Building Bazley's bound for ¹A₁g, ³T₁u and ¹T₁u in H₇⁵⁺ (centred octahedron, R = 2 bohr)

Two electrons move in the continuum around fixed nuclei: H(2) and H(3) are the poles of a regular octahedron and H(4), H(5), H(6) and H(7) go round its equator, all at a distance R from H(1) at its centre, where R = 2. In atomic units Ĥ = h₁ + h₂ + 1/r₁₂, with h = −∇²/2 − 1/r_H(1) − 1/r_H(2) − 1/r_H(3) − 1/r_H(4) − 1/r_H(5) − 1/r_H(6) − 1/r_H(7). Energies omit the nuclear repulsion, 6·1/2 + 12·1/2.828 + 3·1/4 ≈ 7.993. The point group is Oh, with H(1) at (0, 0, 0) and H(2) at (0, 2.00, 0) and the others placed by symmetry. In each of the sectors ¹A₁g (totally symmetric), ³T₁u (transforming like z) and ¹T₁u, the levels are E₀ ≤ E₁ ≤ …, with each multiplet counted once. Which configurations carry the lower bound on E₀?

Bounds are rounded outwards (lower ones down, upper ones up). Gaps and percentages come from the printed numbers.

The states of h below −1.47 are counted by the eigenvalues above 1 of its Birman–Schwinger kernel. Expanding that in 980 Sturmians, with a bound on the rest, shows that eigenvalue number 17 is at most 0.973, so there are only 16: 2×a₁g + 3×t₁u + eg + t₂g. Gaussian orbitals |i⟩ approximate those, and a₁g + t₂g + t₁u more, marked °, allow for correlation. Bounds on their residuals prove h ≥ Σ eᵢ|i⟩⟨i| − 1.47(1 − P), where P projects on all 23. These are the main ones used below, with their radius about the centre of charge, their mean inverse distance from each kind of centre (which shows where they sit) and their e:

orbital | √⟨r²⟩ | ⟨1/r_H(1)⟩ | ⟨1/r_H(2)⟩ | e
1a₁g | 1.36 | 1.15 | 0.50 | −3.452
1t₁u | 2.01 | 0.59 | 0.50 | −2.683
1eg | 2.31 | 0.49 | 0.52 | −2.287
2a₁g | 2.30 | 0.86 | 0.45 | −2.254
1t₂g | 2.6 | 0.45 | 0.39 | −1.848
2t₁u | 2.9 | 0.48 | 0.40 | −1.570
3t₁u | 3.3 | 0.36 | 0.35 | −1.522
3a₁g° | 2.8 | 0.87 | 0.44 | −1.336
2t₂g° | 3.1 | 0.47 | 0.36 | −1.073
4t₁u° | 3.1 | 0.54 | 0.45 | −0.841

Without repulsion a configuration has its bare energy, the sum of its e. A state with an electron outside P is only known to lie above −3.452 − 1.47 = −4.922, a ceiling on every bound from these orbitals. Bazley's projection restores part of the repulsion: by Cauchy–Schwarz, 1/r₁₂ is at least the operator that is (Q r₁₂ Q)⁻¹ on a set Q of configurations and 0 elsewhere, so that replacement lowers every level. A bound is set either by an eigenvalue of the matrix inside Q or by something left outside. Q starts from the lowest configuration. Each later step adds the lowest one outside if that holds the bound down, and otherwise the one that gains most at that step. The first few give a certificate: with their bare energies D on a diagonal and a rounded matrix M ≥ Q r₁₂ Q, completing squares in D + M⁻¹ − x leaves as many negative ones as there are eigenvalues below x. That is done with the exact M⁻¹ and shown rounded, without terms under 0.0005, and rounding M and x can leave it a little below the table's row for the same configurations. The conclusions use each table's last row, and not these short certificates.

¹A₁g has 3·4/2 (a₁g⊗a₁g) + 4·5/2 (t₁u⊗t₁u) + 1·2/2 (eg⊗eg) + 2·3/2 (t₂g⊗t₂g) = 20 configurations. From above, 32 correlated Gaussians give −6.2434, which leaves 0.6606 to recover from bare (1a₁g)².

added to Q | its bare energy | bound set by | E₀ ≥ | recovered
(1a₁g)² | −3.452 − 3.452 = −6.904 | Q's matrix | −6.334 | 86.3%
1a₁g 2a₁g | −3.452 − 2.254 = −5.706 | Q's matrix | −6.305 | 90.7%
(1t₁u)² | −2.683 − 2.683 = −5.366 | Q's matrix | −6.291 | 92.8%
1t₁u 2t₁u | −2.683 − 1.570 = −4.253 | Q's matrix | −6.285 | 93.7%
1t₁u 4t₁u° | −2.683 − 0.841 = −3.524 | Q's matrix | −6.282 | 94.2%
(2a₁g)² | −2.254 − 2.254 = −4.508 | Q's matrix | −6.280 | 94.5%
1a₁g 3a₁g° | −3.452 − 1.336 = −4.788 | Q's matrix | −6.277 | 94.9%
all 20 |  | Q's matrix | −6.269 | 96.1%

For the first three, with x = −6.292:

rows of M | rows of M⁻¹, to four decimals | diagonal of D + M⁻¹ − x
1.753  −0.582  0.453 | 0.6379  0.1376  −0.0842 | 0.0259
−0.582  2.356  −0.558 | 0.1376  0.4776  0.0810 | 1.0636
0.453  −0.558  2.520 | −0.0842  0.0810  0.4299 | 1.3559

The quadratic form is about 1.356(v₃ − 0.062v₁ + 0.060v₂)² + 1.059(v₂ + 0.135v₁)² + 0.0015v₁². Outside Q nothing is below the ceiling at −4.922, so E₀ ≥ −6.292, against the table's −6.291.

³T₁u has 3·4 (a₁g⊗t₁u) + 4·1 (t₁u⊗eg) + 4·2 (t₁u⊗t₂g) = 24 configurations. From above, 64 correlated Gaussians give −5.7002, which leaves 0.4348 to recover from bare 1a₁g 1t₁u.

added to Q | its bare energy | bound set by | E₀ ≥ | recovered
1a₁g 1t₁u | −3.452 − 2.683 = −6.135 | Q's matrix | −5.739 | 91.1%
1t₁u 2a₁g | −2.683 − 2.254 = −4.937 | Q's matrix | −5.728 | 93.6%
1a₁g 2t₁u | −3.452 − 1.570 = −5.022 | Q's matrix | −5.724 | 94.5%
1t₁u 1t₂g | −2.683 − 1.848 = −4.531 | Q's matrix | −5.722 | 95.0%
1t₁u 1eg | −2.683 − 2.287 = −4.970 | Q's matrix | −5.719 | 95.7%
1a₁g 3t₁u | −3.452 − 1.522 = −4.974 | Q's matrix | −5.717 | 96.1%
2a₁g 2t₁u | −2.254 − 1.570 = −3.824 | Q's matrix | −5.716 | 96.4%
all 24 |  | Q's matrix | −5.710 | 97.7%

For the first three, with x = −5.726:

rows of M | rows of M⁻¹, to four decimals | diagonal of D + M⁻¹ − x
2.53  −0.54  −0.33 | 0.4162  0.0718  0.0428 | 0.0072
−0.54  3.06  0.12 | 0.0718  0.3397  −0.0057 | 1.1287
−0.33  0.12  3.01 | 0.0428  −0.0057  0.3371 | 1.0411

The quadratic form is about 1.129(v₂ + 0.064v₁ − 0.005v₃)² + 1.041(v₃ + 0.041v₁)² + 0.0008v₁². Outside Q nothing is below 1a₁g 3t₁u at −4.974, so E₀ ≥ −5.726, against the table's −5.724.

¹T₁u has 3·4 (a₁g⊗t₁u) + 4·1 (t₁u⊗eg) + 4·2 (t₁u⊗t₂g) = 24 configurations. From above, 64 correlated Gaussians give −5.5643, which leaves 0.5707 to recover from bare 1a₁g 1t₁u.

added to Q | its bare energy | bound set by | E₀ ≥ | recovered
1a₁g 1t₁u | −3.452 − 2.683 = −6.135 | Q's matrix | −5.635 | 87.6%
1t₁u 1eg | −2.683 − 2.287 = −4.970 | Q's matrix | −5.622 | 89.9%
1a₁g 2t₁u | −3.452 − 1.570 = −5.022 | Q's matrix | −5.612 | 91.6%
1t₁u 1t₂g | −2.683 − 1.848 = −4.531 | Q's matrix | −5.605 | 92.9%
1a₁g 3t₁u | −3.452 − 1.522 = −4.974 | Q's matrix | −5.601 | 93.6%
1t₁u 2t₂g° | −2.683 − 1.073 = −3.756 | Q's matrix | −5.598 | 94.1%
1a₁g 4t₁u° | −3.452 − 0.841 = −4.293 | Q's matrix | −5.595 | 94.6%
all 24 |  | Q's matrix | −5.590 | 95.5%

For the first three, with x = −5.613:

rows of M | rows of M⁻¹, to four decimals | diagonal of D + M⁻¹ − x
1.998  −0.428  −0.457 | 0.5373  0.0933  0.0735 | 0.0153
−0.428  2.221  0.310 | 0.0933  0.4731  −0.0353 | 1.1161
−0.457  0.310  2.948 | 0.0735  −0.0353  0.3543 | 0.9453

The quadratic form is about 1.116(v₂ + 0.084v₁ − 0.032v₃)² + 0.944(v₃ + 0.081v₁)² + 0.0013v₁². Outside Q nothing is below 1a₁g 3t₁u at −4.974, so E₀ ≥ −5.613, against the table's −5.612.

Taking out of the full Q every configuration with an orbital of one symmetry lowers the bounds by:

orbitals | ¹A₁g | ³T₁u | ¹T₁u
a₁g | 0.635 (to bare (1a₁g)²) | 0.425 (to bare 1a₁g 1t₁u) | 0.545 (to bare 1a₁g 1t₁u)
t₁u | 0.029 | 0.425 (to bare 1a₁g 1t₁u) | 0.545 (to bare 1a₁g 1t₁u)
t₂g | 0.002 | 0.005 | 0.013
eg | 0.001 | 0.005 | 0.012

The full bounds took 24 s. In the vector that attains each (uncertified), the slack comes from the projected repulsion and from replacing h by e. Those two parts reach from the unrounded bound up to that vector's own true energy, and so need not add up to the gap to the Gaussians' upper bound. That gap is also given relative to the ionization energy (the ion's ground energy, from a separate trial function, less this level's upper bound: −3.451 + 6.243 = 2.792 for ¹A₁g, −3.451 + 5.700 = 2.249 for ³T₁u, −3.451 + 5.564 = 2.113 for ¹T₁u).

sector | leading weights | true − projected repulsion | ⟨h₁ + h₂⟩ − bare | gap
¹A₁g | (1a₁g)² 0.964, 1a₁g 2a₁g 0.025, (1t₁u)² 0.0082 | 0.6193 − 0.5869 = 0.0324 | 0.0016 | 0.0256 (0.92%)
³T₁u | 1a₁g 1t₁u 0.989, 1t₁u 2a₁g 0.0049, 1a₁g 2t₁u 0.0021 | 0.4214 − 0.4121 = 0.0093 | 0.0017 | 0.0098 (0.44%)
¹T₁u | 1a₁g 1t₁u 0.975, 1a₁g 2t₁u 0.010, 1t₁u 1eg 0.0081 | 0.5504 − 0.5154 = 0.0350 | 0.0019 | 0.0257 (1.2%)